Lehmann's bounds on two ³Eu levels of He₄H₂⁸⁺ (regular octahedron, R = 2.5 bohr)

Two electrons move in the continuum around fixed nuclei: He(1) and He(2) are the poles of a regular octahedron with every edge R, and He(3), H(1), He(4) and H(2) go round its equator, where R = 2.5. In atomic units Ĥ = h₁ + h₂ + 1/r₁₂, with h = −∇²/2 − 2/r_He(1) − 2/r_He(2) − 2/r_He(3) − 1/r_H(1) − 2/r_He(4) − 1/r_H(2). Energies omit the nuclear repulsion, 8·2/2.5 + 4·4/2.5 + 1/3.5355 + 2·4/3.5355 ≈ 15.346. The point group is D4h, with He(1) at (0, −1.77, 0) and H(1) at (0, 0, 1.77) and the others placed by symmetry. In the sector ³Eu (transforming like x), the levels are E₀ ≤ E₁ ≤ …, with each multiplet counted once. Enclose the lowest few together.

Energy bounds are rounded outwards (lower ones and ρ down, upper ones up), and certified gaps are rounded up. The height above E₀ and its percentage come from the printed bounds.

The states of h below −2.32 are counted by the eigenvalues above 1 of its Birman–Schwinger kernel. Expanding that in 1710 Sturmians, with a bound on the rest, shows that eigenvalue number 23 is at most 0.97, so there are only 22: 4×a₁g + 4×eu + 2×b₁g + 3×a₂u + b₂g + eg + b₂u + b₁u. Gaussian orbitals |i⟩ approximate those, and b₂g + a₁g + eg + eu more allow for correlation. Bounds on their residuals prove h ≥ Σ eᵢ|i⟩⟨i| − 2.32(1 − P), where P projects on all 28. These are the main ones used below, with their radius about the centre of charge, their mean inverse distance from each kind of centre (which shows where they sit) and their e:

orbital | √⟨r²⟩ | ⟨1/r_He(1)⟩ | ⟨1/r_H(1)⟩ | e
1a₁g | 1.64 | 0.71 | 0.46 | −5.309
1eu | 1.82 | 0.78 | 0.42 | −5.007
1b₁g | 1.90 | 0.83 | 0.40 | −4.796
2a₁g | 1.7 | 0.60 | 0.63 | −3.989
1b₂g | 2.1 | 0.50 | 0.39 | −3.354
3a₁g | 2.1 | 0.43 | 0.64 | −3.301
2eu | 2.0 | 0.57 | 0.43 | −3.157
3eu | 2.8 | 0.42 | 0.35 | −2.748

Without repulsion a configuration has its bare energy, the sum of its e. A state with an electron outside P is only known to lie above −5.309 − 2.32 = −7.629, a ceiling on every bound from these orbitals. Bazley's projection restores part of the repulsion: by Cauchy–Schwarz, 1/r₁₂ is at least the operator that is (Q r₁₂ Q)⁻¹ on a set Q of configurations and 0 elsewhere, so that replacement lowers every level.

Alone in Q, a configuration is lifted by 1/⟨r₁₂⟩, which is less than its true ⟨1/r₁₂⟩, while the others stay at their bare energies. The lowest few are:

sector | configuration | bare | ⟨r₁₂⟩ | bare + 1/⟨r₁₂⟩ | ⟨1/r₁₂⟩
³Eu | 1a₁g 1eu | −5.309 − 5.007 = −10.316 | 2.775 | −9.96 | 0.396
³Eu | 1eu 1b₁g | −5.007 − 4.796 = −9.803 | 2.975 | −9.47 | 0.368
³Eu | 1eu 2a₁g | −5.007 − 3.989 = −8.996 | 2.476 | −8.59 | 0.470
³Eu | 1a₁g 2eu | −5.309 − 3.157 = −8.466 | 2.450 | −8.06 | 0.484
³Eu | 1eu 1b₂g | −5.007 − 3.354 = −8.361 | 2.684 | −7.99 | 0.453
³Eu | 1eu 3a₁g | −5.007 − 3.301 = −8.308 | 2.673 | −7.93 | 0.435
³Eu | 1a₁g 3eu | −5.309 − 2.748 = −8.057 | 3.020 | −7.73 | 0.401

That projection supplies a ρ ≤ Eₙ. Take the lowest n Ritz functions ψ of K correlated Gaussians, with upper bounds λ and residuals r = (Ĥ − λ)ψ. If their matrix of (Ĥ − x)(Ĥ − ρ) has k negative eigenvalues, then at least k levels lie between x and ρ, so Eₙ₋ₖ > x. That is Lehmann's bound. Even with half its kinetic energy, h is certified to stay above −10. So with T the electrons' kinetic energy and any s > 0, Ĥ + c ≥ (T + s)/2 for c = 20 + s/2. Dividing the product by Ĥ + c gives a weighted bound, in which (ρ + c)μ takes the place of ‖r‖² when x is near λ, for a certified μ ≥ 2⟨r|(T + s)⁻¹|r⟩. For comparison, "one by one" estimates the gap from applying that to single functions from the top down, each taking as its ρ the better of the result for the level above and Bazley's bound on it.

³Eu has 5·5 (a₁g⊗eu) + 5·2 (eu⊗b₁g) + 5·2 (eu⊗b₂g) + 3·2 (a₂u⊗eg) + 2·1 (eg⊗b₂u) + 2·1 (eg⊗b₁u) = 55 configurations. With Q made from the lowest orbitals:

orbitals | size of Q | E₀ ≥ | E₁ ≥ | E₂ ≥
3 | 1 | −9.956 | −9.803 | −8.996
4 | 2 | −9.954 | −9.455 | −8.996
7 | 4 | −9.947 | −9.453 | −8.580
12 | 11 | −9.941 | −9.445 | −8.572
17 | 21 | −9.939 | −9.442 | −8.562
22 | 33 | −9.939 | −9.441 | −8.559
24 | 41 | −9.938 | −9.440 | −8.558
28 | 55 | −9.938 | −9.439 | −8.557

Take n = 2, ρ = −8.557, s = 5 and c = 22.5. In brackets is each Ritz value's gap to its weighted lower bound, with both rounded outwards:

K | λ₀ | λ₁ | seconds
4 | −9.773 (5.057) | −9.142 (2.380) | 0.3
8 | −9.889 (0.789) | −9.380 (1.082) | 0.6
16 | −9.924 (0.164) | −9.421 (0.320) | 1.4
32 | −9.9309 (0.0319) | −9.4297 (0.0620) | 5.5
64 | −9.9323 (0.0051) | −9.4314 (0.0109) | 18
128 | −9.93250 (0.00080) | −9.4316 (0.0019) | 73

At K = 128, the certified gaps compare with the estimates from the matrix's diagonal alone:

level | ‖r‖²/(ρ − λ) | unweighted gap | μ(ρ + c)/(ρ − λ) | weighted gap | one by one
E₀ | 0.335/1.37550 ≈ 0.24 | 0.26 | 7.79×10⁻⁵·13.943/1.37550 ≈ 0.00079 | 0.00080 | 0.0020
E₁ | 0.462/0.8746 ≈ 0.53 | 0.53 | 0.000110·13.943/0.8746 ≈ 0.0018 | 0.0019 | 0.0018

level | leading configurations (uncertified) | best enclosure | height above E₀
E₀ | 1a₁g 1eu 98% | [−9.93330, −9.93250] | —
E₁ | 1eu 1b₁g 98% | [−9.4335, −9.4316] | [0.49900, 0.50170] (±0.27%)